Bottom of the lowest band, from local energies, in an orthorhombic lattice with space group Pban

A particle in the infinite continuum has H = −∇² + V, where

V = 2.5 C₁ − 2.5 C₂ − 2.5 C₃
C₁ = cos z
C₂ = sin x sin y
C₃ = cos x sin 2y sin z

The coordinates are the phases bᵢ·r of the cell's reciprocal basis, so ∇² = ∂x² + 0.75∂y² + 1.25∂z², with energies in units of ħ²b₁²/2m. Reciprocal vectors G = (h, j, l) have integer entries, and |G|² = h² + 0.75j² + 1.25l². Bound the least energy E₀, which is measured from V's mean.

Bounds are rounded outwards (lower ones down, upper ones up). Percentages come from the printed numbers.

Term by term V ≥ −(2.5×1 + 2.5×1 + 2.5×1) = −7.5, and subdividing the cell proves V ≥ v = −5.01. To improve on E₀ ≥ −5.01, write H = (∇ + ∇S)†·(∇ + ∇S) + ε, with S real and periodic. Here ε = V + ∇²S − |∇S|² is the local energy of exp(−S). The first term is nonnegative and annihilates exp(−S), so min ε ≤ E₀ ≤ max ε (Barta).

Build S from C₁, C₂ and C₃. Each symmetrized wave C below has −∇²C = tC, so its coefficient in ∇Cᵢ·∇Cⱼ is that in CᵢCⱼ times (tᵢ + tⱼ − t)/2.

wave | t | size at most
C₁ | 1.25 | 1
C₂ | 1.75 | 1
C₃ | 5.25 | 1
C₄ = sin x sin y cos z | 3 | 1
C₅ = cos 2y | 3 | 1
C₆ = cos 2x | 4 | 1
C₇ = cos 2z | 5 | 1
C₈ = sin 2x cos y sin z | 6 | 1
C₉ = cos 2x cos 2y | 7 | 1
C₁₀ = cos 2x cos 2z | 9 | 1
C₁₁ = cos x sin 2y sin 2z | 9 | 1
C₁₂ = sin 2x cos 3y sin z | 12 | 1
C₁₃ = cos 4y | 12 | 1
C₁₄ = cos 2x cos 4y | 16 | 1
C₁₅ = cos 4y cos 2z | 17 | 1
C₁₆ = cos 2x cos 4y cos 2z | 21 | 1

C₁² = 1/2 + (1/2) C₇, so |∇C₁|² = 5/8 − (5/8) C₇
C₁C₂ = C₄, so ∇C₁·∇C₂ = 0
C₁C₃ = (1/2) C₁₁, so ∇C₁·∇C₃ = −(5/8) C₁₁
C₂² = 1/4 − (1/4) C₅ − (1/4) C₆ + (1/4) C₉, so |∇C₂|² = 7/16 − (1/16) C₅ + (1/16) C₆ − (7/16) C₉
C₂C₃ = (1/4) C₈ − (1/4) C₁₂, so ∇C₂·∇C₃ = (1/8) C₈ + (5/8) C₁₂
C₃² = 1/8 + (1/8) C₆ − (1/8) C₇ − (1/8) C₁₀ − (1/8) C₁₃ − (1/8) C₁₄ + (1/8) C₁₅ + (1/8) C₁₆, so |∇C₃|² = 21/32 + (13/32) C₆ − (11/32) C₇ − (3/32) C₁₀ + (3/32) C₁₃ + (11/32) C₁₄ − (13/32) C₁₅ − (21/32) C₁₆

For S = s₁C₁ + s₂C₂ + s₃C₃, ε has mean −0.625 s₁² − 0.4375 s₂² − 0.65625 s₃², and its terms include C₁ times 2.5 − 1.25 s₁, C₂ times −2.5 − 1.75 s₂ and C₃ times −2.5 − 5.25 s₃.

The coefficients 2, −10/7 and −10/21 would make ∇²S cancel V. Tuned for a term-by-term estimate, S = 0.26 C₁ − 0.52 C₂ − 0.47 C₃ gives
ε = −0.305515625 + 2.175 C₁ − 1.59 C₂ − 0.0325 C₃ + 0.0169 C₅ − 0.106640625 C₆ + 0.118184375 C₇ − 0.0611 C₈ + 0.1183 C₉ + 0.020709375 C₁₀ − 0.15275 C₁₁ − 0.3055 C₁₂ − 0.020709375 C₁₃ − 0.075934375 C₁₄ + 0.089740625 C₁₅ + 0.144965625 C₁₆.
The waves add up to at most 5.029 in size, so E₀ ≥ −5.34, which is no better than v.

Tuned for the true minimum, S = 0.82 C₁ − 0.84 C₂ − 0.29 C₃ gives
ε = −0.784140625 + 1.475 C₁ − 1.03 C₂ − 0.9775 C₃ + 0.0441 C₅ − 0.078265625 C₆ + 0.449159375 C₇ − 0.0609 C₈ + 0.3087 C₉ + 0.007884375 C₁₀ − 0.29725 C₁₁ − 0.3045 C₁₂ − 0.007884375 C₁₃ − 0.028909375 C₁₄ + 0.034165625 C₁₅ + 0.055190625 C₁₆.
At (π/2, π/2, π), ε ≈ −2.51, and subdivision proves −2.62 ≤ ε ≤ 2.6 everywhere.

Since min ε is concave in S, it can be maximized numerically, and then proved by subdivision. The listed waves join S in order of their terms' sizes in the last ε above. The shortfall is measured from the upper end of −2.1505 ≤ E₀ ≤ −2.1504, which Ritz's method and a Schur complement give in 481 fully symmetric functions (the ground state is positive, so it has that symmetry).

waves in S | rounded coefficients of C₁, C₂, C₃ | E₀ ≥ | relative shortfall | time
C₁, C₂ and C₃ | 0.81, −0.84, −0.29 | −2.616 | 22% | 0.3 s
+ C₇, C₉ | 0.98, −1.0, −0.31 | −2.464 | 15% | 0.5 s
+ C₆, C₁₁, C₁₂ | 1.0, −1.1, −0.34 | −2.396 | 11% | 2.8 s
+ C₄, C₅, C₈, C₁₀, C₁₃, C₁₄, C₁₅, C₁₆ | 1.1, −1.1, −0.37 | −2.279 | 6.0% | 1.0 s
+ 16 more from the previous row's ε | 1.2, −1.2, −0.41 | −2.192 | 1.9% | 1.6 s

Add one wave to C₁, C₂ and C₃ and optimize again, for six of the 13 others. C₆ with a rounded coefficient of −0.017 gives E₀ ≥ −2.559 (removing 12% of the shortfall), C₇ with 0.047 gives −2.540 (16%) and C₉ with 0.038 gives −2.515 (22%). C₈, C₁₁ and C₁₂ each remove little or nothing.

Second-order perturbation theory gives −2.5²×(1/2)/1.25 − 2.5²×(1/4)/1.75 − 2.5²×(1/8)/5.25 ≈ −3.542, which is provably too low, by about 65% of |E₀|.